Exactly solvable pieces for the spin-1 Heisenberg model on the frustrated bilayer kagome lattice, J = (1/2, 2/3, 1)

Spins 1 sit on the infinite frustrated bilayer kagome lattice. Its 2D cell has six sites (A1 to A6), and A3(−1,1) is A3 shifted by (−1,1) cells. Each cell's 27 bonds form three symmetry classes:
class 1, J₁ = 1/2: A1–A3, A1–A3(−1,1), A1–A5, A1–A5(0,1), A2–A4, A2–A4(1,−1), A2–A6, A2–A6(1,0), A3–A5, A3–A5(1,0), A4–A6, A4–A6(0,1) (in a layer, making separate nets)
class 2, J₂ = 2/3: A1–A4, A2–A3, A5–A6 (rungs, making dimers)
class 3, J₃ = 1: A1–A2, A1–A2(−1,1), A1–A6, A1–A6(0,1), A2–A5, A2–A5(1,0), A3–A4, A3–A4(1,−1), A3–A6, A3–A6(1,0), A4–A5, A4–A5(0,1) (diagonals between the layers, making a connected net)
H = Σ J Sᵢ·Sⱼ counts each bond once, with ħ = 1. Bound the ground-state energy per site, e.

Decimal bounds are rounded outwards (lower ones down, upper ones up). Gaps and percentages come from the printed numbers.

Let cₖ be the mean of ⟨S·S⟩ over class k. The classes have 2, 1/2 and 2 bonds per site, so e = c₁ + (1/3)c₂ + 2c₃. An operator inequality on a small piece, averaged over its symmetry copies, constrains c₁, c₂ and c₃ in any state. Minimizing e under such constraints gives a lower bound. A piece's sites are numbered as listed, and a sum of spins shares its letter with its quantum number.

Single bonds allow −2 ≤ c₁, c₂, c₃ ≤ 1, so e ≥ −20/3, with the optimum c = (−2, −2, −2).

Stars.
(a) On the five-arm star {A1, A2, A4, A6, A6(0,1), A2(−1,1)}, K = S₂+…+S₆ and T = S₁+K give S₁·K = (1/2)T(T+1) − (1/2)K(K+1) − 1, with minimum −6 at (K, T) = (5, 4) (next −5 at (4, 3), then −4 at (3, 2)). Its bonds 1–3 (class 2) and 1–2, 1–4, 1–5, 1–6 (class 3) give c₂ + 4c₃ ≥ −6, which the last optimum's −10 violates.
(b) On the eight-arm star {A1, A2, A3, A5, A6, A5(0,1), A6(0,1), A2(−1,1), A3(−1,1)}, K = S₂+…+S₉ and T = S₁+K give S₁·K = (1/2)T(T+1) − (1/2)K(K+1) − 1, with minimum −9 at (K, T) = (8, 7) (next −8 at (7, 6), then −7 at (6, 5)). Its bonds 1–3, 1–4, 1–6, 1–9 (class 1) and 1–2, 1–5, 1–7, 1–8 (class 3) give 4c₁ + 4c₃ ≥ −9, which the last optimum's −16 violates.
(c) On the nine-arm star {A1, A2, A3, A4, A5, A6, A5(0,1), A6(0,1), A2(−1,1), A3(−1,1)}, K = S₂+…+S₁₀ and T = S₁+K give S₁·K = (1/2)T(T+1) − (1/2)K(K+1) − 1, with minimum −10 at (K, T) = (9, 8) (next −9 at (8, 7), then −8 at (7, 6)). Its bonds 1–3, 1–5, 1–7, 1–10 (class 1), 1–4 (class 2) and 1–2, 1–6, 1–8, 1–9 (class 3) give 4c₁ + c₂ + 4c₃ ≥ −10, which the last optimum's −18 violates.
By (a), (b) and (c), e = (1/4)(c₂ + 4c₃) + (1/6)(4c₁ + 4c₃) + (1/12)(4c₁ + c₂ + 4c₃) ≥ −3/2 − 3/2 − 5/6 = −23/6, now at c = (−1, −1, −5/4).

Simplices.
(d) On the 6-site simplex {A1, A2, A3, A4, A5, A6}, T = S₁+…+S₆ gives (the sum of all pairs' products among S₁, S₂, S₃, S₄, S₅, S₆) = (1/2)T(T+1) − 6, with minimum −6 at T = 0 (next −5 at 1, then −3 at 2). Its six class-1, three class-2 and six class-3 bonds give 6c₁ + 3c₂ + 6c₃ ≥ −6, which the last optimum's −33/2 violates.
The new optimum also rests on a piece of an earlier kind.
(e) On the four-arm star {A1, A2, A6, A6(0,1), A2(−1,1)}, K = S₂+S₃+S₄+S₅ and T = S₁+K give S₁·K = (1/2)T(T+1) − (1/2)K(K+1) − 1, with minimum −5 at (K, T) = (4, 3) (next −4 at (3, 2), then −3 at (2, 1)). Its four bonds of class 3 give 4c₃ ≥ −5, which the last optimum's −5 just meets.
By c₂ ≤ 1, (e) and (d), e = (1/6)(−c₂) + (1/4)(4c₃) + (1/6)(6c₁ + 3c₂ + 6c₃) ≥ −1/6 − 5/4 − 1 = −29/12, now at c = (−1/4, 1, −5/4).

Complete multipartite pieces gain nothing, as c = (−1/4, 1, −5/4) still satisfies all 14 inequalities kept for these pieces, which aren't listed here.

Pieces with weighted inner bonds.
(f) On the bow tie {A1, A2, A6, A6(0,1), A2(−1,1)}, K = S₂+S₃, L = S₄+S₅, M = K+L and T = S₁+M give 2S₁·M + S₄·S₅ + S₂·S₃ = T(T+1) − M(M+1) + (1/2)L(L+1) + (1/2)K(K+1) − 6, with minimum −8 at (K, L, M, T) = (1, 1, 2, 1), (1, 2, 3, 2) and (2, 2, 4, 3) (next −7 at (0, 1, 1, 0) and (0, 2, 2, 1)), up to swapping like groups of sites. Its bonds 2–3, 4–5 (class 1) and 1–2, 1–3, 1–4, 1–5 (class 3), counted with their weights, give 2c₁ + 8c₃ ≥ −8, which the last optimum's −21/2 violates.
By (d) and (f), e = (1/9)(6c₁ + 3c₂ + 6c₃) + (1/6)(2c₁ + 8c₃) ≥ −2/3 − 4/3 = −2, now at c = (8/13, −12/13, −15/13).

Trial states give upper bounds.
Put A2, A4 and A6 down and A1, A3 and A5 up in every cell. Then 0 of 12, 3 of 3 and 12 of 12 bonds are antiparallel, so c = (1, −1, −1) and e ≤ −4/3 < −1.3333.
On each antiparallel bond of class 3, with i up and j down, now apply exp(−2iθ SˣᵢSʸⱼ), and write s = sin θ, u = cos θ. These gates commute, and a partner of spin S shortens a site's mean spin by u^(2S). Summing 2S over a site's partners gives m = 8. With g = uᵐ⁻¹, a gated bond's ⟨S·S⟩ is multiplied by gᵢgⱼ + s(gᵢ + gⱼ), and any other's by u^(2S) for each partner that its ends don't share:
  c₁ = u¹²
  c₂ = −u¹⁶
  c₃ = −u¹⁴ − 2su⁷
At s = 0.17, c ≈ (0.83866, −0.79088, −1.12125) and e ≤ −1.6674.

Each row keeps the pieces above it, except in the last column. Gaps run from the exact fractions above to the −1.6674 of the gated state, relative to its magnitude.
pieces added | inequalities kept for these pieces (the strongest for each left side) | e ≥ | gap | e ≥ from these and single bonds
single bonds | 6 | −6.6667 | 300% | −6.6667
stars | 19 | −3.8334 | 130% | −3.8334
simplices | 6 | −2.4167 | 45% | −3.0000
complete multipartite pieces | 14 | −2.4167 | 45% | −3.4167
pieces with weighted inner bonds | 621 | −2.0000 | 20% | −2.0000
The last column also rests on:
  c₁ + 2c₃ ≥ −3, from equal weights on the triangle {A1, A2, A6}
  4c₁ + 3c₂ + 6c₃ ≥ −8, from equal weights on the complete multipartite graph of 1 + 1 + 2 + 2 sites {A2, A3, A1, A5, A4, A6}
  14c₁ + 7c₂ + 14c₃ ≥ −14, from weights 3 (3–4, 3–5, 3–6, 4–5, 4–6, 5–6), 2 (1–3, 1–4, 1–5, 1–6, 2–3, 2–4, 2–5, 2–6) and 1 (1–2) on the 6-site simplex {A1, A2, A3, A4, A5, A6}
  for simplices, e = (2/3)c₃ + (1/3)(c₁ + 2c₃) + (1/9)(6c₁ + 3c₂ + 6c₃) ≥ −4/3 − 1 − 2/3 = −3
  for complete multipartite pieces, e = (5/12)(−c₂) + (1/2)c₃ + (1/4)(4c₁ + 3c₂ + 6c₃) ≥ −5/12 − 1 − 2 = −41/12
  for pieces with weighted inner bonds, e = (1/6)(2c₁ + 8c₃) + (1/21)(14c₁ + 7c₂ + 14c₃) ≥ −4/3 − 2/3 = −2
Of the inequalities kept in all rows together, 651 aren't printed above, as no bound in the table needs them.

So −2.0000 ≤ e ≤ −1.6674. The gated state leaves slack 1.9318 in (d) and 0.7073 in (f). Multiplied by 1/9 and 1/6, that is 65% and 35% of the gap of 0.3326. With e ≤ −1.6674, single bonds and the lettered inequalities force c₁ ≥ −1.000; −1.250 ≤ c₃ ≤ −0.500.

Varying J₁ alone also uses:
  10c₁ ≥ −8, from weights 2 (1–2, 1–3, 1–4, 1–5) and 1 (2–3, 4–5) on the bow tie {A1, A3, A5, A5(0,1), A3(−1,1)}
  6c₁ + 5c₂ + 20c₃ ≥ −24, from weights 5 (1–2, 1–3, 1–4, 1–5, 1–6) and 1 (2–3, 2–4, 2–5, 2–6, 3–4, 5–6) on the 6-site piece {A1, A4, A2, A6, A6(0,1), A2(−1,1)}
  8c₁ + 12c₃ ≥ −14, from weights 2 (1–2, 1–3, 1–4, 1–5, 1–6, 1–7, 1–8, 1–9) and 1 (2–3, 4–5, 6–7, 8–9) on the four-triangle windmill {A1, A2, A5, A3, A6, A5(0,1), A2(−1,1), A6(0,1), A3(−1,1)}
  12c₁ + 4c₂ + 12c₃ ≥ −12, from weights 2 (1–2, 1–3, 1–4, 1–5, 1–6, 1–7, 1–8, 1–9) and 1 (2–3, 2–4, 2–5, 3–4, 3–5, 4–5, 6–7, 6–8, 6–9, 7–8, 7–9, 8–9) on the 9-site piece {A1, A2, A3, A5, A6, A5(0,1), A6(0,1), A2(−1,1), A3(−1,1)}
  16c₁ + 4c₂ + 16c₃ ≥ −17, from weights 3 (1–2, 1–3, 1–4, 1–5, 1–6, 1–7, 1–8, 1–9) and 1 (2–3, 2–4, 2–5, 3–4, 3–5, 4–5, 6–7, 6–8, 6–9, 7–8, 7–9, 8–9) on the 9-site piece {A1, A2, A3, A5, A6, A5(0,1), A6(0,1), A2(−1,1), A3(−1,1)}
The bound is then a broken line:
J₁ | optimal c | e ≥
0 to 17/60 | (1, −1, −5/4) | −17/6 + 2J₁
17/60 to 1/2 | (8/13, −12/13, −15/13) | −34/13 + (16/13)J₁
1/2 to 5/8 | (0, 0, −1) | −2
5/8 to 3/4 | (−1/3, 3/4, −11/12) | −19/12 − (2/3)J₁
3/4 to 8/9 | (−2/5, 19/20, −9/10) | −89/60 − (4/5)J₁
8/9 to 1 | (−7/16, 1, −7/8) | −17/12 − (7/8)J₁
1 to 2 | (−4/5, 1, −41/80) | −83/120 − (8/5)J₁